Positive kernels for the spin-½ chain with Heisenberg couplings (1/2)^(r − 1)

Each site n ∈ ℤ has a spin Sₙ of length ½ (ħ = 1), and

H = Σₙ Σᵣ J(r) Sₙ·Sₙ₊ᵣ,

with J(r) = (1/2)^(r − 1) for every r ≥ 1. Bound the ground-state energy per site, e, with no cut-off on the range.

Bounds are rounded outwards (lower ones down, upper ones up), and each term of a lower bound, such as the self-energy, is rounded down. Gaps and percentages come from the printed numbers.

For a block of ℓ adjacent spins with total spin T, let Q(ℓ) = T² ≥ 0. Summed over positions, it holds each pair at distance r < ℓ with weight 2(ℓ − r), and each Sₙ² with weight ℓ. Since J = 1, 1/2, 1/4, 1/8, 1/16, 1/32, … is convex, the numbers a(ℓ) = [J(ℓ − 1) − 2J(ℓ) + J(ℓ + 1)]/2 are positive: a(4) = 1/32, a(5) = 1/64, a(6) = 1/128, a(7) = 1/256, …. Per site, the sum of a(ℓ)Q(ℓ) over ℓ ≥ 4 is ½G(0) Sₙ² + Σᵣ G(r) Sₙ·Sₙ₊ᵣ, where G equals J for r ≥ 3 and continues inwards along a straight line, G(2) = 3/8, G(1) = 1/2 and G(0) = 5/8. G is called a positive kernel because this operator is nonnegative. Odd blocks have half-integer spin and Q ≥ 3/4, so it is even at least (3/4)[a(5) + a(7) + …] ≥ 0.0156.

Taking that operator out of H leaves J − G = 1/2 at r = 1 and 1/8 at r = 2, and the self-energy −(5/16) Sₙ² = −15/64. Apart from that constant, this is the sum of the translates of

K = (1/4) (S₁·S₂ + S₂·S₃) + (1/8) S₁·S₃,

and so at least K's lowest level per site. The sectors of K begin at −0.21875 for total spin ½ (2 multiplets) and 0.15625 for 3/2 (1). So e ≥ −0.2188 − 0.2344 + 0.0156 = −0.4376.

A matrix-product state of bond dimension 24, with blocks of over 49 spins bounded piecewise by Cauchy–Schwarz, gives e ≤ −0.3851. It has ⟨Q(4)⟩ = 0.74, ⟨Q(5)⟩ = 0.82, ⟨Q(6)⟩ = 0.79, ⟨Q(7)⟩ = 0.84 and ⟨Q(12)⟩ = 0.87. Its Σ a(ℓ)[⟨Q(ℓ)⟩ − min Q(ℓ)] over 4 ≤ ℓ ≤ 49 is 0.033, which is 63% of the gap from −0.3851 down to −0.4376.

Using only blocks with ℓ ≥ 6 gives G(0), …, G(4) ≈ 0.2188, 0.1875, 0.15625, 0.1250, 0.0938, so J − G ≈ 0.8125, 0.3438, 0.1250, 0.0312. Sharing each remaining term unevenly among its copies on five spins gives

K = 0.18 S₁·S₂ + 0.22625 S₂·S₃ + 0.22625 S₃·S₄ + 0.18 S₄·S₅ + 0.14 S₁·S₃ + 0.0638 S₂·S₄ + 0.14 S₃·S₅ + 0.0625 S₁·S₄ + 0.0625 S₂·S₅ + 0.0312 S₁·S₅.

The sectors of K begin at −0.3316 for total spin ½, −0.146 for 3/2 and 21/64 ≈ 0.328 for 5/2. So e ≥ −0.3316 − 0.0821 (self-energy) + 0.0039 (odd blocks) − 0.0001 (rounding of the couplings) = −0.4099.

Below, couplings that fit in a cluster are bounded by minimizing over density matrices with equal left and right marginals. The longer ones are each set to their least value, −0.75 J(r), or absorbed in a kernel that equals J at those distances. It is the straight line, or an optimized one that may hold any squares of weighted sums of 25 adjacent spins and reweight the odd blocks. A gap is the distance to −0.3851 as a fraction of |e| ≈ 0.3851.

spins | ΣJ beyond the cluster | bond by bond | gap | straight line | gap | optimized | gap | its time
3 | 0.50 | −0.75001 | 95% | −0.4376 | 14% | −0.434 | 13% | 0.09 s
4 | 0.25 | −0.688 | 79% | −0.4376 | 14% | −0.434 | 13% | 0.1 s
5 | 0.13 | −0.491 | 27% | −0.4097 | 6.4% | −0.409 | 6.2% | 0.1 s
6 | 0.063 | −0.473 | 23% | −0.4097 | 6.4% | −0.409 | 6.2% | 0.1 s
7 | 0.031 | −0.419 | 8.8% | −0.399 | 3.6% | −0.398 | 3.3% | 0.4 s
8 | 0.016 | −0.414 | 7.5% | −0.399 | 3.6% | −0.398 | 3.3% | 0.2 s
9 | 0.0078 | −0.398 | 3.3% | −0.3929 | 2.0% | −0.3928 | 2.0% | 0.7 s
10 | 0.0039 | −0.397 | 3.1% | −0.3929 | 2.0% | −0.3928 | 2.0% | 6 s

Altogether −0.3928 ≤ e ≤ −0.3851. The lower bound comes from the table's optimized entry for ten spins, by a separate certificate that is not printed. On ten spins the optimized kernel leaves a gap of 0.0077, 1.5 times smaller than the 0.0119 from bounding far bonds one by one. The kernels there, and the uncertified means of Sₙ·Sₙ₊ᵣ, are:

r | J | straight-line G | optimized G | mean with the optimized G | in the trial state
0 | – | 0.0117 | 0.0172 | – | –
1 | 1.0 | 0.0107 | 0.0163 | −0.445 | −0.432
2 | 0.50 | 0.0098 | 0.0153 | 0.157 | 0.133
3 | 0.25 | 0.0088 | 0.0138 | −0.132 | −0.099
4 | 0.13 | 0.0078 | 0.0121 | 0.097 | 0.062
5 | 0.063 | 0.0068 | 0.0103 | −0.103 | −0.051
6 | 0.031 | 0.0059 | 0.0084 | 0.097 | 0.037
7 | 0.016 | 0.0049 | 0.0066 | −0.132 | −0.032
8 | 0.0078 | 0.0039 | 0.0049 | 0.157 | 0.024
9 | 0.0039 | 0.0029 | 0.0034 | −0.445 | −0.022